Temple's inequality by Wick ordering in two dimensions

(a) A particle in two dimensions has H = −∇² + V with V = 2x⁴ − x³y/10 + x²y²/5 + y⁴/2 + x² + y² (ħ²/2m = 1). E₀ is its lowest energy. Enclose E₀ from the mean and variance of H in a Gaussian.
(b) As in (a), with V = 2x⁴ − x³y/10 + x²y²/5 + y⁴/2 + 4x² + y².

Bounds are rounded outwards (lower ones down, upper ones up), and energy variances are rounded up. Gaps and percentages come from the rounded numbers as printed.

(a) The ground state is unchanged by every reversal of coordinates that keeps V; let E₁ be the next such level. With V₀ = 9x²/4 + 9y²/4,
  V − V₀ = 2(x² − xy/40 − 3y²/40 − 5/16)² + (391/800)(−3xy/391 + y² − 1075/782)² + (195/391)(xy − 1/24)² − 215/192
V₀'s first such excited state is the one that grows as x² times its Gaussian, at 3/2 + 3/2 + 3 + 3 = 9, so E₁ ≥ 9 − 215/192 > 39/5 = ρ. If E₁ ≥ ρ, then (H − E₀)(H − ρ) ≥ 0, so a state of mean energy η < ρ and variance σ² gives Temple's bounds η − σ²/(ρ − η) ≤ E₀ ≤ η.

If a Gaussian φ² gives x the variance α, the Wick powers :x²: = x² − α, :x³: = x³ − 3αx and :x⁴: = x⁴ − 6αx² + 3α² are orthogonal, with ⟨(:xⁿ:)²⟩ = n!αⁿ. Mixed powers are their products. In them, the constant term of Hφ/φ is η and the rest gives σ².

Take φ = e^(−x² − y²), with variances (1/4, 1/4). Then
  Hφ/φ = 2x⁴ − x³y/10 + x²y²/5 + y⁴/2 − 3x² − 3y² + 4
    = 2:x⁴: − (1/10):x³y: + (1/5):x²y²: + (1/2):y⁴: + (1/20):x²: − (3/40):xy: − (11/5):y²: + 477/160
  σ² = 2²(3/32) + (1/10)²(3/128) + (1/5)²(1/64) + (1/2)²(3/32) + (1/20)²(1/8) + (3/40)²(1/16) + (11/5)²(1/8) ≤ 1.01
with 60% of that from :y²:. So η = 477/160 and E₀ ≥ 477/160 − 1.01/(39/5 − 477/160) > 2.771.

Take φ = e^(−x² − 3y²/4), with variances (1/4, 1/3). Then
  Hφ/φ = 2x⁴ − x³y/10 + x²y²/5 + y⁴/2 − 3x² − 5y²/4 + 7/2
    = 2:x⁴: − (1/10):x³y: + (1/5):x²y²: + (1/2):y⁴: + (1/15):x²: − (3/40):xy: − (1/5):y²: + 347/120
  σ² = 2²(3/32) + (1/10)²(1/32) + (1/5)²(1/36) + (1/2)²(8/27) + (1/15)²(1/8) + (3/40)²(1/12) + (1/5)²(2/9) ≤ 0.461
with 81% of that from :x⁴:. So η = 347/120 and E₀ ≥ 347/120 − 0.461/(39/5 − 347/120) > 2.797.

So 2.797 ≤ E₀ ≤ 2.892, a gap of 3.3% of the zero-point energy. Numerically (uncertified) E₀ ≈ 2.8673. On the same scale the lower bounds 2.771 and 2.797 miss it by 3.4% and 2.5%, and the upper bounds 2.982 and 2.892 by 4.0% and 0.86%.

(b) With V₀ = 4x² + 9y²/4,
  V − V₀ = 2(x² − xy/40 − 3y²/40)² + (391/800)(−3xy/391 + y² − 500/391)² + (195/391)(xy − 1/104)² − 665/832
V₀'s first such excited state is the one that grows as y² times its Gaussian, at 2 + 3/2 + 3 + 3 = 19/2, so E₁ ≥ 19/2 − 665/832 > 87/10 = ρ.

Take φ = e^(−3x²/2 − y²), with variances (1/6, 1/4). Then
  Hφ/φ = 2x⁴ − x³y/10 + x²y²/5 + y⁴/2 − 5x² − 3y² + 5
    = 2:x⁴: − (1/10):x³y: + (1/5):x²y²: + (1/2):y⁴: − (59/20):x²: − (1/20):xy: − (133/60):y²: + 1769/480
  σ² = 2²(1/54) + (1/10)²(1/144) + (1/5)²(1/144) + (1/2)²(3/32) + (59/20)²(1/18) + (1/20)²(1/24) + (133/60)²(1/8) ≤ 1.2
with 51% of that from :y²:. So η = 1769/480 and E₀ ≥ 1769/480 − 1.2/(87/10 − 1769/480) > 3.446.

Take φ = e^(−5x²/4 − 3y²/4), with variances (1/5, 1/3). Then
  Hφ/φ = 2x⁴ − x³y/10 + x²y²/5 + y⁴/2 − 9x²/4 − 5y²/4 + 4
    = 2:x⁴: − (1/10):x³y: + (1/5):x²y²: + (1/2):y⁴: + (13/60):x²: − (3/50):xy: − (21/100):y²: + 533/150
  σ² = 2²(24/625) + (1/10)²(2/125) + (1/5)²(4/225) + (1/2)²(8/27) + (13/60)²(2/25) + (3/50)²(1/15) + (21/100)²(2/9) ≤ 0.243
with 63% of that from :x⁴:. So η = 533/150 and E₀ ≥ 533/150 − 0.243/(87/10 − 533/150) > 3.506.

So 3.506 ≤ E₀ ≤ 3.554, a gap of 1.4% of the zero-point energy. Numerically (uncertified) E₀ ≈ 3.5397. On the same scale the lower bounds 3.446 and 3.506 miss it by 2.6% and 0.95%, and the upper bounds 3.686 and 3.554 by 4.1% and 0.40%.